Nine quantum particles joined as a tree with five leaves: bounds from springs

Nine distinguishable particles of mass 1 move in the one-dimensional continuum at zero total momentum. They are bonded along 12, 13, 25, 27, 28, 29, 34, 56, and H = Σpᵢ²/2mᵢ + Σ_bonds v(r), with ħ = 1. Bound the ground-state energy E for v = √r and v = r⁴.

Bounds are rounded outwards (lower ones down, upper ones up), and the constants in their formulas in the safe direction. Percentages come from the printed numbers.

If the kinetic energy is at least Σap², with each p conjugate to its bond, then E is at least the sum of the lowest levels e(a) of ap² + v. The naive split divides each particle's 1/2m equally among its bonds. Any springs kr²/2 on the bonds give a split that wastes nothing: if their ground state has ⟨r²⟩ = (1/2)D on a bond, then a = kD²/2 and p = Σₗ⟨rₗ·r⟩pₗ/⟨r²⟩ (optimized Hall–Post). In the tables D, a and e are rounded down in turn, and sums count each bond of a row. For k = 1 the normal modes' z = ω² solve (z − 1)²(z⁶ − 14z⁵ + 70z⁴ − 158z³ + 163z² − 68z + 9) = 0, and are 0.248, 0.506, 1, 1, 1.49, 2.47, 3.18, 6.10, so Σω = ΣD ≈ 10.3.
bonds | naive a | D | a
12 | 1/4 + 1/10 = 7/20 | 1.19563 | 0.71476
13 | 1/4 + 1/4 = 1/2 | 1.28511 | 0.82575
25 | 1/10 + 1/4 = 7/20 | 1.20922 | 0.73110
27, 28, 29 | 1/10 + 1/2 = 3/5 | 1.28595 | 0.82683
34 | 1/4 + 1/2 = 3/4 | 1.35699 | 0.92071
56 | 1/4 + 1/2 = 3/4 | 1.35220 | 0.91422

For v = √r, scaling gives e(a) ≥ 1.05961 a^(1/5). The best springs obey k ∝ 1/D^(3/4), solved by iteration (0.08 s) and rounded.
bond | naive e | e at k = 1 | tuned k | D | a | e
12 | 0.8589 | 0.99078 | 1 | 1.20319 | 0.72383 | 0.99328
13 | 0.9224 | 1.01980 | 0.92 | 1.33781 | 0.82327 | 1.01918
25 | 0.8589 | 0.99527 | 0.99 | 1.22254 | 0.73982 | 0.99763
27 (×3) | 0.9567 | 1.02006 | 0.92 | 1.33852 | 0.82415 | 1.01940
34 | 1.0003 | 1.04224 | 0.87 | 1.45250 | 0.91774 | 1.04157
56 | 1.0003 | 1.04077 | 0.87 | 1.44462 | 0.90781 | 1.03930
Summing over bonds gives E ≥ 7.5109 (naive), 8.14904 (k = 1) and 8.14916 (tuned k). Parabolas α + 0.609 kr²/2 that touch v lie above it, so envelope theory gives Σα + (1/2)Σω ≤ 5.7666 + 4.9296 × √0.609, and E ≤ 9.6136. A Gaussian with variances sD has ⟨H⟩ ≤ 1.2324/s + 7.0669 s^(1/4), so E ≤ 8.2197 at s = 0.75. Write it as exp(−ρ²/4s). Any function of this hyperradius ρ sees at most −0.61620∇² + 4.3036 √ρ in 8 dimensions, the operator that reproduces those terms, so E ≤ 8.2036. On a tree, a product of two-body ground states has no cross terms, so E ≤ 8 e(1) ≤ 8.4770, as e(1) ≤ 1.05962.
Thus 8.14916 ≤ E ≤ 8.2036. Relative to the best upper bound, the three splits fall short by 8.4%, 0.67% and 0.66%, and the envelope misses by 17%. Tuning the springs closes under 1% of the gap left at k = 1.

For v = r⁴, scaling gives e(a) ≥ 1.06036 a^(2/3). The best springs obey k ∝ D, solved by iteration (0.09 s) and rounded.
bond | naive e | e at k = 1 | tuned k | D | a | e
12 | 0.5266 | 0.84767 | 0.92 | 1.24249 | 0.71013 | 0.84400
13 | 0.6679 | 0.93329 | 0.96 | 1.31222 | 0.82652 | 0.93387
25 | 0.5266 | 0.86054 | 0.92 | 1.25587 | 0.72551 | 0.85614
27 (×3) | 0.7543 | 0.93410 | 0.96 | 1.31360 | 0.82826 | 0.93518
34 | 0.8753 | 1.00354 | 1 | 1.35849 | 0.92274 | 1.00501
56 | 0.8753 | 0.99881 | 1 | 1.35515 | 0.91821 | 1.00172
Summing over bonds gives E ≥ 5.7346 (naive), 7.44615 (k = 1) and 7.44628 (tuned k). Parabolas α + 1.95 kr²/2 that touch v lie below it, so envelope theory gives Σα + (1/2)Σω ≥ −1.7538 + 5.0275 × √1.95, and E ≥ 5.2667. A Gaussian with variances sD has ⟨H⟩ ≤ 1.2569/s + 41.105 s², so E ≤ 7.5963 at s = 0.248. Functions of its hyperradius see at most −0.62845∇² + 0.51382 ρ⁴ in 8 dimensions, so E ≤ 7.5473. On a tree, a product of two-body ground states has no cross terms, so E ≤ 8 e(1) ≤ 8.4830, as e(1) ≤ 1.06037.
Thus 7.44628 ≤ E ≤ 7.5473. Relative to the best upper bound, the three splits fall short by 24%, 1.3% and 1.3%, and the envelope misses by 30%. Tuning the springs closes under 1% of the gap left at k = 1.